N-representability conditions along a potential curve: starting from 5 electrons in 5 orbitals of GaGe at 3.00 Å

We compare three geometries.
A. GaGe, with its nuclei 3.00 Å apart along z.
B. GaGe, with its nuclei 3.50 Å apart along z.
C. GaGe, with its nuclei 4.95 Å apart along z.

We keep 5 electrons in 5 atom-centred combinations of ROHF/def2-SVP orbitals of the doublet, and freeze the other 58. They are 1 = s(Ga), 2 = px(Ga), 3 = px(Ge), 4 = py(Ge), 5 = py(Ga).

H = Σ h_pq E_pq + ½ Σ (pq|rs)(E_pq E_rs − δ_qr E_ps), where E_pq = a_p†a_q + b_p†b_q, and a and b annihilate up and down electrons. Our bounds are for this finite model, defined by these rounded integrals, with h_pq = h_qp, (pq|rs) = (qp|rs) = (rs|pq) and all others zero. All energies are in millihartree. H leaves out the nuclear repulsion and the frozen electrons' energy, which change with the geometry, so only the gaps can be compared between geometries. Each integral is given at A/B/C.
h11 = −1458/−1412/−1328, h22 = −1096/−1054/−973, h33 = −1075/−1009/−885, h44 = −1073/−1008/−887, h55 = −1103/−1065/−989, h23 = −22/−4/12, h45 = −27/−13/−1
(11|11) = 370/373/374, (11|22) = 317/316/314, (11|33) = 169/147/106, (11|44) = 167/145/104, (11|55) = 324/325/325, (22|22) = 307/302/299, (22|33) = 163/144/105, (22|44) = 158/140/103, (22|55) = 277/274/273, (33|33) = 343/338/335, (33|44) = 304/301/299, (33|55) = 158/140/103, (44|44) = 344/342/341, (44|55) = 160/140/102, (55|55) = 317/317/317
(12|12) = 65/65/65, (13|13) = 1/1/0, (14|14) = 1/0/0, (15|15) = 68/69/69, (23|23) = 2/2/1, (25|25) = 18/17/17, (34|34) = 20/19/19, (45|45) = 2/1/0
(11|23) = −6/−8/−8, (11|45) = −4/−4/−1, (22|23) = −4/−6/−6, (22|45) = −2/−2/−1, (33|23) = −2/−4/−5, (44|23) = −2/−3/−4, (44|45) = 0/−1/0, (55|23) = −4/−5/−5, (55|45) = −3/−3/−1
(12|13) = −3/−3/−3, (14|15) = −2/−2/−1, (23|45) = 1/1/0, (25|34) = 2/1/0, (25|35) = 0/−1/0

We want one set of conditions that bounds the energy E of the lowest doublet well at all three geometries. Which are needed where? The variational 2-RDM (two-electron reduced density matrix) lower bound, or bootstrap, is a semidefinite program. Its unknowns are the one- and two-body moments (expectation values), and it minimizes ⟨H⟩ under conditions that the true state meets. The moments that it finds, the minimizer, need not be those of any state. They can be taken real, and averaged over spin rotations and the changes of orbitals' signs that leave H unchanged. For an open shell, averaging over rotations makes the program smaller but the bound weaker. We start with the sum rules ⟨N⟩ = 5, ⟨E_pq N⟩ = 5⟨E_pq⟩ and ⟨S²⟩ = ¾, and with ⟨O†O⟩ ≥ 0 for every O that removes two electrons (the P condition), adds two (Q) or moves one (G). At each step we try further conditions, going on to larger ones, up to a limit, if none gains much. We shortlist them by their results, and from that list keep the cheapest that lowers the largest gap at least three quarters as much as the best.

For orbital 1, say, α1 = a1†a1, β1 = b1†b1, α1′ = 1 − α1, n1 = E11, m1 = 2 − n1, q1 = n1 − 1, S1 is its spin, and z1, s1 and d1 project on zero, single and double occupation. Numbers are computed in floating point unless they are called proved. Proved bounds are rounded outwards. Unproved energies and gains can be off by 1 in their last digit, as we round them so that they add up. Working uses the printed numbers, an expectation value given without working uses the unrounded moments, and a 0 may be a small number rounded.

The upper bounds come from trial states. Their main configurations are given as the number of electrons in each orbital, with their weights rounded down.
At A, the lowest doublet eigenvector is at −3985.029, with 21110 75.9%, 20210 11.7%, 20201 4.9%, 21101 2.9%, 22010 2.8%, 01112 0.97%.
At B, the lowest doublet eigenvector is at −3826.362, with 21110 89.6%, 20210 5.4%, 22010 1.4%, 01112 1.2%, 20201 1.0%, 21101 0.88%.
At C, the lowest doublet eigenvector is at −3565.304, with 21110 97.7%, 01112 1.3%, 20210 0.59%, 22010 0.22%.

Step 1. P, Q and G leave gaps of 9.485, 6.597 and 2.278.

We look at A. We show a few of the moments, rounded, in units of 10⁻⁴. We mostly pick ones that differ a lot from the trial state's, or that a test below depends on.
moment | meaning | trial state | minimizer
n5 | electrons in py(Ga) | 1052 | 3864
q2 | excess electrons in px(Ga) | −1392 | −4312
z1 | s(Ga) empty | 132 | 271
S1·S2 | spin correlation of s(Ga) and px(Ga) | 0 | 84
S4·S5 | spin correlation of py(Ge) and py(Ga) | 0 | −2151
E54 | an electron from py(Ge) to py(Ga) | 2297 | 4312
E21² | a pair from s(Ga) to px(Ga) | −340 | −1430
Against the trial state, the minimizer changes the terms of H that move no electrons by +2.83. Among the others, it saves most on moving an electron from py(Ge) to py(Ga) (−13.62), then a pair from s(Ga) to px(Ga) (−7.08).

To find the numbered tests, we scan thousands of simple inequalities at the minimizer, and pick a few that it breaks, favouring short ones with a large estimated gain.

(1) W = S1·S4 − 3 S1·S2 vanishes unless s(Ga) has an unpaired electron. If only orbital 4 has one too, W ≥ −¾, and if only 2 has, W ≥ −¾. If both have, W is −½ in the quartet and ½ ± ½√13 in the doublets. So, rounding down, W ≥ −(11/8) s1.
⟨(11/8) s1 + S1·S4 − 3 S1·S2⟩ = (11/8)(11) + (−51) − 3(84) ≈ −288, which is impossible. The trial state gives 0.

(2) An odd number of electrons in px(Ga) leaves a net spin. With Y = q2 and T = 2 S1 − S2, Y + 2Tz is odd, so its square is at least 1, and averaging over rotations gives 3Y² + 4T² ≥ 3.
⟨Y²⟩ = ⟨1 − s2⟩ = 10000 − 5361 = 4639
⟨T²⟩ = ⟨3 s1 + ¾ s2 − 4 S1·S2⟩ = 3(11) + ¾(5361) − 4(84) ≈ 3718
⟨3Y² + 4T² − 3⟩ = 3(4639) + 4(3718) − 30000 = −1211, which is impossible. The trial state gives 0.

We look at B.
moment | meaning | trial state | minimizer
q2 | excess electrons in px(Ga) | −508 | −4318
z1 | s(Ga) empty | 139 | 249
S1·S5 | spin correlation of s(Ga) and py(Ga) | 0 | 42
S4·S5 | spin correlation of py(Ge) and py(Ga) | 0 | −2483
E54 | an electron from py(Ge) to py(Ga) | 1138 | 3069
Against the trial state, the minimizer changes the terms of H that move no electrons by +4.82. Among the others, it saves most on moving an electron from py(Ge) to py(Ga) (−7.94), then a pair from s(Ga) to px(Ga) (−7.89).

(3) An odd number of electrons in py(Ga) leaves a net spin. With Y = n5 − 1 and T = 2 S1 − S5, Y + 2Tz is odd, so 3Y² + 4T² ≥ 3.
⟨Y²⟩ = ⟨1 − n5 + 2 d5⟩ = 10000 − 3907 + 2(112) = 6317
⟨T²⟩ = ⟨3 s1 + ¾ s5 − 4 S1·S5⟩ = 3(7) + ¾(3683) − 4(42) ≈ 2615
⟨3Y² + 4T² − 3⟩ = 3(6317) + 4(2615) − 30000 = −589, which is impossible. The trial state gives 0.

We look at C.
moment | meaning | trial state | minimizer
q2 | excess electrons in px(Ga) | −37 | −3742
s2 | px(Ga) singly occupied | 9915 | 6198
m1n5 | holes in s(Ga) times electrons in py(Ga) | 547 | 690
q2n5 | excess electrons in px(Ga) times electrons in py(Ga) | −1 | −3406
E21² | a pair from s(Ga) to px(Ga) | −16 | −1055
Against the trial state, the minimizer changes the terms of H that move no electrons by +1.53. Among the others, it saves most on moving a pair from s(Ga) to px(Ga) (−6.75).

(4) An odd number of electrons in s(Ga), px(Ga) and py(Ga) leaves a net spin. With Y = m1 − q2 − n5 and T = S1 − S2 + S5, Y + 2Tz is odd, so 3Y² + 4T² ≥ 3.
⟨Y²⟩ = ⟨1 + m1 + n5 + 2 z1 − s2 + 2 d5 − 2 m1q2 − 2 m1n5 + 2 q2n5⟩ = 10000 + 403 + 3717 + 2(200) − 6198 + 2(84) − 2(88) − 2(690) + 2(−3406) = 122
⟨T²⟩ = ⟨¾ s1 + ¾ s2 + ¾ s5 − 2 S1·S2 + 2 S1·S5 − 2 S2·S5⟩ = ¾(3) + ¾(6198) + ¾(3548) − 2(78) + 2(29) − 2(78) ≈ 7058
⟨3Y² + 4T² − 3⟩ = 3(122) + 4(7058) − 30000 = −1402, which is impossible. The trial state gives 12.2.

Erdahl's T1 condition is ⟨O†O + OO†⟩ ≥ 0 for any sum O of products of three annihilators. The three-body terms cancel. T2 is like T1, but for products of a creator followed by two annihilators. Braces limit O to some orbitals. Three sets in braces give the orbitals for each of O's three factors. Doublet or quartet limits O to that spin. We can ask that a few orbitals have a positive reduced density matrix, with only the electron numbers and spins that the other orbitals can complete. Its higher moments are new unknowns, shared with any other condition on those orbitals.
A condition's cost is its number of Lagrange multipliers: one for an equation or inequality, and r(r + 1)/2 for each spin block with r rows, which makes 1000 for P, Q and G. Its gain is the rise in the bound when we add it and solve again.
To search for good orbitals for a type of condition, we estimate the gains of many choices at one geometry, solve with up to three of the most promising, and list the best at that geometry. Other candidates may just take the orbitals of a numbered test. In all we solve with 16 conditions, and list 12.
condition | cost | gain at A | gain at B | gain at C | largest gap
(1) alone | 1 | 0.372 | 0.268 | 0.321 | 9.113
(3) alone | 1 | 0.258 | 0.220 | 0.196 | 9.227
(4) alone | 1 | 0.000 | 0.086 | 0.452 | 9.485
T2 on {1}†{1}{2,5} | 13 | 0.947 | 0.893 | 1.023 | 8.538
density matrix of {1,2} | 15 | 0.513 | 0.507 | 0.724 | 8.972
(3) for every choice of orbitals | 20 | 0.932 | 0.893 | 1.023 | 8.553
T2 on {2,3}†{4,5}{4,5} | 39 | 0.505 | 0.697 | 0.231 | 8.980
T1 on {1}{2,5}{2,3,5} | 42 | 2.138 | 2.546 | 2.134 | 7.347
quartet T2 on {2,3,4} | 45 | 0.117 | 0.028 | 0.023 | 9.368
T1 on {1}{2,3}{4,5} | 46 | 3.573 | 3.064 | 1.479 | 5.912
quartet T1 | 55 | 1.530 | 0.793 | 0.042 | 7.955
(1) for every choice of orbitals | 60 | 0.960 | 0.893 | 1.023 | 8.525
We keep T1 on {1}{2,3}{4,5}, and the gaps become 5.912, 3.533 and 0.799.

Step 2. The largest gap is at A.
moment | meaning | trial state | minimizer
n5 | electrons in py(Ga) | 1052 | 3221
q4 | excess electrons in py(Ge) | −785 | −69
s2 | px(Ga) singly occupied | 7991 | 6139
S4·S5 | spin correlation of py(Ge) and py(Ga) | 0 | −1701
E54 | an electron from py(Ge) to py(Ga) | 2297 | 3720

(5) This tests the amplitude for moving an electron from px(Ga) to px(Ge) with the T2 operators u = b2†a2a3, v = b3†a2a3 and w = b4†a3a4, writing (u,v) for ⟨u†v + vu†⟩.
(u,u) = ⟨α2β2′α3 + α2′β2α3′⟩ = ⟨½ s2 + ⅔ S2·S3⟩ = ½(6139) + ⅔(−4162) ≈ 295
(v,v) = ⟨α2α3β3′ + α2′α3′β3⟩ = ⟨½ s3 + ⅔ S2·S3⟩ = ½(8461) + ⅔(−4162) ≈ 1456
(w,w) = ⟨α3α4β4′ + α3′α4′β4⟩ = ⟨½ s4 + ⅔ S3·S4⟩ = ½(9036) + ⅔(1734) = 5674
(u,v) = ⟨b3†b2 − b3†b2α2 − b3†b2α3⟩ = ⟨−½ E32n3 + ½ E32m2⟩ = −½(3404) + ½(4366) = 481
(u,w) = ⟨a2†b4†b2a4⟩ = ⟨−⅔ S2·S4⟩ = −⅔(−1946) ≈ 1297
(v,w) = ⟨a4†b3†b4a2⟩ = ⟨⅙ E32 + ⅙ E32q4 + ⅓ E42E34⟩ = ⅙(5778) + ⅙(−60) + ⅓(−2576) ≈ 94
For O = 6u − 2v − w, (O,O) = 36(295) + 4(1456) + 5674 − 24(481) − 12(1297) + 4(94) = −4614, which is impossible. The trial state gives 6316. Mixing in 4614/10930 ≈ 42% of the trial state would repair it, so alone it can close at most that much of the gap.

(6) X = q4 + n5, the electrons in py(Ge) and py(Ga) less 1, takes integer values, so X² ≥ X.
⟨X⟩ = ⟨q4 + n5⟩ = −69 + 3221 = 3152
⟨X²⟩ = ⟨1 + n5 − s4 + 2 d5 + 2 q4n5⟩ = 10000 + 3221 − 9036 + 2(132) + 2(−953) = 2543
⟨½X(X − 1)⟩ = ½(2543) − ½(3152) = −304.5, which is impossible. The trial state gives 133. So alone it can close at most 304.5/437.5 ≈ 70% of the gap.

We solve with 15 conditions, and list 9.
condition | cost | gain at A | gain at B | gain at C | largest gap
(5) alone | 1 | 0.091 | 0.010 | 0.000 | 5.821
(6) alone | 1 | 0.211 | 0.185 | 0.000 | 5.701
(5) with any coefficients | 6 | 0.092 | 0.019 | 0.002 | 5.820
quartet T1 on {1,2,4,5} | 10 | 0.155 | 0.078 | 0.000 | 5.757
(6) for every choice of orbitals | 10 | 0.305 | 0.291 | 0.007 | 5.607
quartet T2 on {2,3}†{2,4}{3,4} | 21 | 0.044 | 0.000 | 0.003 | 5.868
T1 on {1,4,5} | 37 | 0.756 | 0.575 | 0.207 | 5.156
T2 on {2,3}†{4,5}{4,5} | 39 | 0.403 | 0.714 | 0.104 | 5.509
T1 on {2,5}{2,3,4}{3,4,5} | 181 | 1.820 | 1.873 | 0.158 | 4.092
We keep T1 on {2,5}{2,3,4}{3,4,5}, and the gaps become 4.092, 1.660 and 0.641.

Step 3. The largest gap is at A.
moment | meaning | trial state | minimizer
n5 | electrons in py(Ga) | 1052 | 3951
q2 | excess electrons in px(Ga) | −1392 | −4156
q4n5 | excess electrons in py(Ge) times electrons in py(Ga) | −785 | −920
S4·S5 | spin correlation of py(Ge) and py(Ga) | 0 | −2273
E54 | an electron from py(Ge) to py(Ga) | 2297 | 4285

(7) An odd number of electrons in s(Ga), py(Ge) and py(Ga) leaves a net spin. With Y = m1 − q4 − n5 and T = S1 + S4 + S5, Y + 2Tz is odd, so 3Y² + 4T² ≥ 3.
⟨Y²⟩ = ⟨1 + m1 + n5 + 2 z1 − s4 + 2 d5 − 2 m1q4 − 2 m1n5 + 2 q4n5⟩ = 10000 + 356 + 3951 + 2(178) − 8607 + 2(138) − 2(73) − 2(545) + 2(−920) = 3256
⟨T²⟩ = ⟨¾ s1 + ¾ s4 + ¾ s5 + 2 S1·S4 + 2 S1·S5 + 2 S4·S5⟩ = ¾(0) + ¾(8607) + ¾(3675) + 2(−5) + 2(5) + 2(−2273) = 4665.5
⟨3Y² + 4T² − 3⟩ = 3(3256) + 4(4665.5) − 30000 = −1570, which is impossible. The trial state gives 422.

(8) X = −q2 − q3, or 2 less the electrons in px(Ga) and px(Ge), takes integer values, so X² ≥ X.
⟨X⟩ = ⟨−q2 − q3⟩ = −(−4156) − 585 = 3571
⟨X²⟩ = ⟨2 − s2 − s3 + 2 q2q3⟩ = 20000 − 5431 − 8179 + 2(−1566) = 3258
⟨½X(X − 1)⟩ = ½(3258) − ½(3571) = −156.5, which is impossible. The trial state gives 69. So alone it can close at most 156.5/225.5 ≈ 69% of the gap.

We solve with 17 conditions, and list 10.
condition | cost | gain at A | gain at B | gain at C | largest gap
(8) alone | 1 | 0.335 | 0.058 | 0.000 | 3.757
quartet T2 on {1}†{1,3}{2,3} | 6 | 0.001 | 0.000 | 0.007 | 4.091
(8) for every choice of orbitals | 10 | 0.339 | 0.058 | 0.000 | 3.753
T2 on {2,3}†{4,5}{4,5} | 39 | 0.477 | 0.183 | 0.047 | 3.615
quartet T1 | 55 | 0.282 | 0.000 | 0.000 | 3.810
density matrix of {1,4,5} | 103 | 1.059 | 0.530 | 0.405 | 3.033
density matrix of {3,4,5} | 103 | 1.351 | 0.344 | 0.021 | 2.741
T1 on {4,5}{4,5}{1,2,3,5} | 111 | 0.351 | 0.207 | 0.356 | 3.741
T1 on {1,2,4,5} | 220 | 0.302 | 0.184 | 0.338 | 3.790
quartet T2 on {2,3,4,5} | 300 | 0.234 | 0.098 | 0.022 | 3.858
We keep the density matrix of {3,4,5}, and the gaps become 2.741, 1.316 and 0.620.

Step 4. The largest gap is at A.
moment | meaning | trial state | minimizer
n5 | electrons in py(Ga) | 1052 | 4345
z1 | s(Ga) empty | 132 | 170
S4·S5 | spin correlation of py(Ge) and py(Ga) | 0 | −2597
E54 | an electron from py(Ge) to py(Ga) | 2297 | 4463
E51E14 | electrons from s(Ga) to py(Ga) and from py(Ge) to s(Ga) | 11 | 108

(9) This tests the amplitude for moving an electron from py(Ge) to py(Ga) with the T2 operators u = b1†a1b5 and v = b1†a1b4.
(u,u) = ⟨α1β1′β5 + α1′β1β5′⟩ = ⟨½ m1 − z1 − ⅔ S1·S5⟩ = ½(340) − 170 − ⅔(16) ≈ −10.7, which is already impossible
(v,v) = ⟨α1β1′β4 + α1′β1β4′⟩ = ⟨½ m1 − z1 − ⅔ S1·S4⟩ = ½(340) − 170 − ⅔(−18) = 12
(u,v) = ⟨−b5†b4α1′ + b5†b4β1′⟩ = ⟨−⅙ E54m1 + ⅓ E51E14⟩ = −⅙(194) + ⅓(108) ≈ 3.7
For O = 4u − v, (O,O) = 16(−10.7) + 12 − 8(3.7) ≈ −189, which is impossible. The trial state gives 0.

(10) W = S1·S5 − 2 S1·S2 vanishes unless s(Ga) has an unpaired electron. If only orbital 5 has one too, W ≥ −¾, and if only 2 has, W ≥ −½. If both have, W is −¼ in the quartet and ¼ ± ½√7 in the doublets. So, rounding down, W ≥ −(9/8) s1.
⟨(9/8) s1 + S1·S5 − 2 S1·S2⟩ = (9/8)(1) + 16 − 2(19) ≈ −20.9, which is impossible. The trial state gives 0.

We solve with 10 conditions, and list 8.
condition | cost | gain at A | gain at B | gain at C | largest gap
(10) alone | 1 | 0.068 | 0.017 | 0.088 | 2.673
quartet T2 on {1}†{1,4}{2,4} | 6 | 0.006 | 0.006 | 0.004 | 2.735
T2 on {1}†{1}{4,5} | 13 | 0.069 | 0.017 | 0.148 | 2.672
(10) for every choice of orbitals | 60 | 0.092 | 0.019 | 0.156 | 2.649
T1 on {1}{2,5}{2,3,4,5} | 93 | 0.323 | 0.482 | 0.570 | 2.418
density matrix of {1,4,5} | 103 | 0.730 | 0.481 | 0.422 | 2.011
density matrix of {2,3,4} | 103 | 1.399 | 0.475 | 0.099 | 1.342
density matrices of {1,2,4}, {1,2,5} and {2,3,4} | 309 | 1.767 | 0.719 | 0.556 | 0.974
We keep the density matrix of {2,3,4}, and the gaps become 1.342, 0.841 and 0.521.

Step 5. The largest gap is at A.
moment | meaning | trial state | minimizer
n5 | electrons in py(Ga) | 1052 | 3518
z1 | s(Ga) empty | 132 | 168
S4·S5 | spin correlation of py(Ge) and py(Ga) | 0 | −1863
E54 | an electron from py(Ge) to py(Ga) | 2297 | 3865
E54m1 | an electron from py(Ge) to py(Ga), times holes in s(Ga) | 22 | 181

T2′ extends T2 by letting each of its two squares add its own single annihilators, on any of the same orbitals, to O.
(11) This tests the spins and occupations of s(Ga) and py(Ge) with the T2′ operators u = b1†a1b5, v = α1′a4 and w = β1′a4.
(u,u) = ⟨α1β1′β5 + α1′β1β5′⟩ = ⟨½ m1 − z1 − ⅔ S1·S5⟩ = ½(336) − 168 − ⅔(7) ≈ −4.7, which is already impossible
(v,v) = ⟨α1′α4 + α1′α4′⟩ = ⟨½ m1⟩ = ½(336) = 168
(w,w) = ⟨β1′α4 + β1′α4′⟩ = ⟨½ m1⟩ = ½(336) = 168
(u,v) = ⟨−a1†b5†b1a4⟩ = ⟨⅙ E54m1 − ⅓ E51E14⟩ = ⅙(181) − ⅓(88) ≈ 0.8
(u,w) = ⟨a1†b5†b1a4⟩ = ⟨−⅙ E54m1 + ⅓ E51E14⟩ = −⅙(181) + ⅓(88) ≈ −0.8
(v,w) = ⟨α1′β1′⟩ = ⟨z1⟩ = 168
For O = 9u − v + w, (O,O) = 81(−4.7) + 168 + 168 − 18(0.8) + 18(−0.8) − 2(168) = −409.5, which is impossible. The trial state gives 0.

We solve with 11 conditions, and list 8.
condition | cost | gain at A | gain at B | gain at C | largest gap
(11) with any coefficients | 6 | 0.034 | 0.096 | 0.270 | 1.308
quartet T1 | 55 | 0.000 | 0.000 | 0.000 | 1.342
quartet T2 on {1,3,4,5}†{1,5}{4,5} | 78 | 0.003 | 0.008 | 0.005 | 1.339
T1 on {1}{2,5}{2,3,4,5} | 93 | 0.211 | 0.451 | 0.478 | 1.131
density matrix of {1,4,5} | 103 | 0.398 | 0.336 | 0.442 | 0.944
density matrix of {1,2,3} | 103 | 0.608 | 0.515 | 0.470 | 0.734
density matrix of {1,3,5} | 103 | 0.180 | 0.130 | 0.459 | 1.162
density matrices of {1,2,5}, {1,3,5} and {1,4,5} | 309 | 0.614 | 0.423 | 0.471 | 0.728
We keep the density matrix of {1,2,3}, and the gaps become 0.734, 0.326 and 0.051.

The non-parallelity error, the largest gap less the smallest, has gone from 7.207 to 0.683. For comparison, P, Q and G would leave 3.137, 1.017 and 0.044 with all of T1 at a cost of 875, or 1.502, 1.471 and 0.500 with all of T2′ at a cost of 10455.

For the member of the multiplet with Sz = S, which S₊ annihilates, instead of the average over rotations, P, Q and G alone would cost 2795 and leave an energy gap of 4.017 at A, 3.056 at B and 1.686 at C.

For the conditions that we kept, the Lagrange multipliers write H as a constant plus terms with nonnegative expectation values (a sum-of-squares certificate, too long to print). Rounding them and the trial states, checking in exact arithmetic and rounding the result outwards proves −3985.764 ≤ E(A) ≤ −3985.029, −3826.688 ≤ E(B) ≤ −3826.361 and −3565.356 ≤ E(C) ≤ −3565.303.
Evaluating the certificate in the trial state shows where the remaining gap at A is, rounded so as to add up: 0.082 in P, 0.085 in Q, 0.128 in G, 0.060 in T1 on {1}{2,3}{4,5}, 0.088 in T1 on {2,5}{2,3,4}{3,4,5}, 0.068 in the density matrix of {3,4,5}, 0.157 in the density matrix of {2,3,4} and 0.066 in the density matrix of {1,2,3}.